Diffusion coefficient of an exclusion process whose hops depend on four neighbours

Each site of an infinite chain is empty (0) or holds a particle (1). Strings of adjacent sites change at these rates:
001000 ⇌ 000100: 5 both ways
001011 ⇌ 000111: 1 both ways
011001 ⇌ 010101: 1 both ways
011010 ⇌ 010110: 1 both ways
011011 ⇌ 010111: 2 both ways
101010 ⇌ 100110: 1 both ways
101011 ⇌ 100111: 3 both ways
111000 ⇌ 110100: 1 both ways
111001 ⇌ 110101: 3 both ways
111010 ⇌ 110110: 2 both ways
111011 ⇌ 110111: 1 both ways
In equilibrium the sites are independent, and 0, 1 have probabilities 1/2, 1/2. Particles are conserved, so there is no gap: if nothing else is conserved, hydrodynamics predicts that a wave of small wave number k relaxes at the rate Dk². Bound the Green–Kubo coefficient D.

Bounds are rounded outwards (lower ones down, upper ones up). Percentages come from the printed bounds, and the one after “at least” is rounded down.

The density is 1/2, and the particle number's variance per site is χ = 1/4. By the Varadhan–Spohn formula, Dχ is the infimum of ΣPc(d + δG)². The sum is over the forward moves, of probability P, rate c and particle displacement d, and δG is the change in any weighted count G of local patterns. G = 0 gives Dχ ≤ (1/64)(5) + (1/64) + (1/64) + (1/64) + (1/64)(2) + (1/64) + (1/64)(3) + (1/64) + (1/64)(3) + (1/64)(2) + (1/64) = 21/64, so D ≤ 21/16.

Upper bounds. Let N count a pattern, with * for any site. Scaling one count optimally removes b²/A, where b = ΣPc·d·δG and A = ΣPc·δG². For G = N(1*111) − N(111*1), the flux Pc splits by (d, δG) as (1, −1): 39/512, (1, 0): 221/1024, (1, 1): 9/256, (1, 2): 1/1024. The distinct gains from a pattern of up to 5 sites that contains no 0, alone or less its mirror image:
G | b | A | D ≤
N(1*11) | −1/64 | 15/128 | 1.305
N(1**11) | 5/256 | 15/64 | 1.306
N(1*111) | −5/256 | 25/256 | 1.297
N(1*11) − N(11*1) | −1/32 | 19/128 | 1.287
N(1**11) − N(11**1) | 5/128 | 85/512 | 1.276
N(1*111) − N(111*1) | −5/128 | 59/512 | 1.260
Together, N(1*111) − N(111*1), N(1**11) − N(11**1) and N(1*11) − N(11*1) have A = [[59,35,36], [35,85,−12], [36,−12,76]]/512 and b = (−5/128, 5/128, −1/32). The weights −A⁻¹b = (0.952, −0.676, −0.347) remove b·A⁻¹b, and give D ≤ 1.102.

Lower bounds. Take other reversible rates a, of either sign, on the same moves, such that forward minus backward rates in a window equal h(window less its last site) − h(window less its first). Then ΣPa·δG = 0 for every G, and Cauchy–Schwarz gives Dχ ≥ (ΣPad)²/Σ(Pa²/c).
With each rule padded to 6 sites, take a = 1 for 001011→000111, 1 for 011010→010110, 2 for 011011→010111, 1 for 101011→100111, 1 for 111000→110100, 1 for 111001→110101, 2 for 111010→110110, 3 for 111011→110111, and otherwise 0. Then h = [**111] − [*1*11] + [*111*] − [11*1*] + [111**], where brackets test a pattern. So Dχ ≥ (3/16)²/(25/96), and D ≥ 0.54.
With each rule padded to 8 sites, take a = 7 for 00010110→00001110, 3 for 00010111→00001111, 7 for 10010110→10001110, 3 for 10010111→10001111, 3 for 00110011→00101011, 3 for 10110011→10101011, 7 for 00110100→00101100, 4 for 00110101→00101101, 4 for 10110100→10101100, 1 for 10110101→10101101, 10 for 00110110→00101110, 6 for 00110111→00101111, 7 for 10110110→10101110, 3 for 10110111→10101111, 3 for 11010100→11001100, 3 for 11010101→11001101, 7 for 01010110→01001110, 3 for 01010111→01001111, 10 for 11010110→11001110, 6 for 11010111→11001111, 7 for 01110000→01101000, 7 for 01110001→01101001, 3 for 11110000→11101000, 3 for 11110001→11101001, 7 for 01110010→01101010, 10 for 01110011→01101011, 3 for 11110010→11101010, 6 for 11110011→11101011, 10 for 01110100→01101100, 7 for 01110101→01101101, 6 for 11110100→11101100, 3 for 11110101→11101101, 13 for 01110110→01101110, 9 for 01110111→01101111, 9 for 11110110→11101110, 5 for 11110111→11101111, and otherwise 0. Then h = 7[***111*] − 4[***1111] − 7[**1*11*] + 4[**1*111] + 7[**111**] − 4[**1111*] + 3[*1*1*11] − 3[*1*11*1] − 3[*11**11] − 7[*11*1**] + 3[*11*1*1] + 4[*11*11*] + 7[*111***] − 4[*1111**] + 3[1*1*11*] − 3[1*11*1*] − 3[11**11*] + 3[11*1*1*] + 4[111*1**] − 4[1111***]. So Dχ ≥ (13/16)²/(193/48), and D ≥ 507/772.

Optimizing over all patterns, or all such rates, within a window:
sites | independent choices of a | D ≥ | D ≤ | seconds
2 | – | – | 1.313 | <0.01
3 | – | – | 1.313 | <0.01
4 | – | – | 1.287 | <0.01
5 | – | – | 1.102 | 0.01
6 | 1 | 0.5400 | 0.9876 | 0.02
7 | – | – | 0.9461 | 0.1
8 | 3 | 0.6575 | 0.9105 | 0.4
10 | 9 | 0.7266 | – | 1

So 0.7266 ≤ D ≤ 0.9105, a width of 20% of the upper bound. The uncorrelated estimate G = 0 is too high by at least 44%. With the same rates at other densities (a on 8 sites, G on 7):
density | bound from G = 0 | D ≥ | D ≤
1/10 | 3.331 | 0.03161 | 3.062
1/4 | 1.879 | 0.1968 | 1.273
3/4 | 1.567 | 1.007 | 1.404
9/10 | 1.427 | 1.044 | 1.373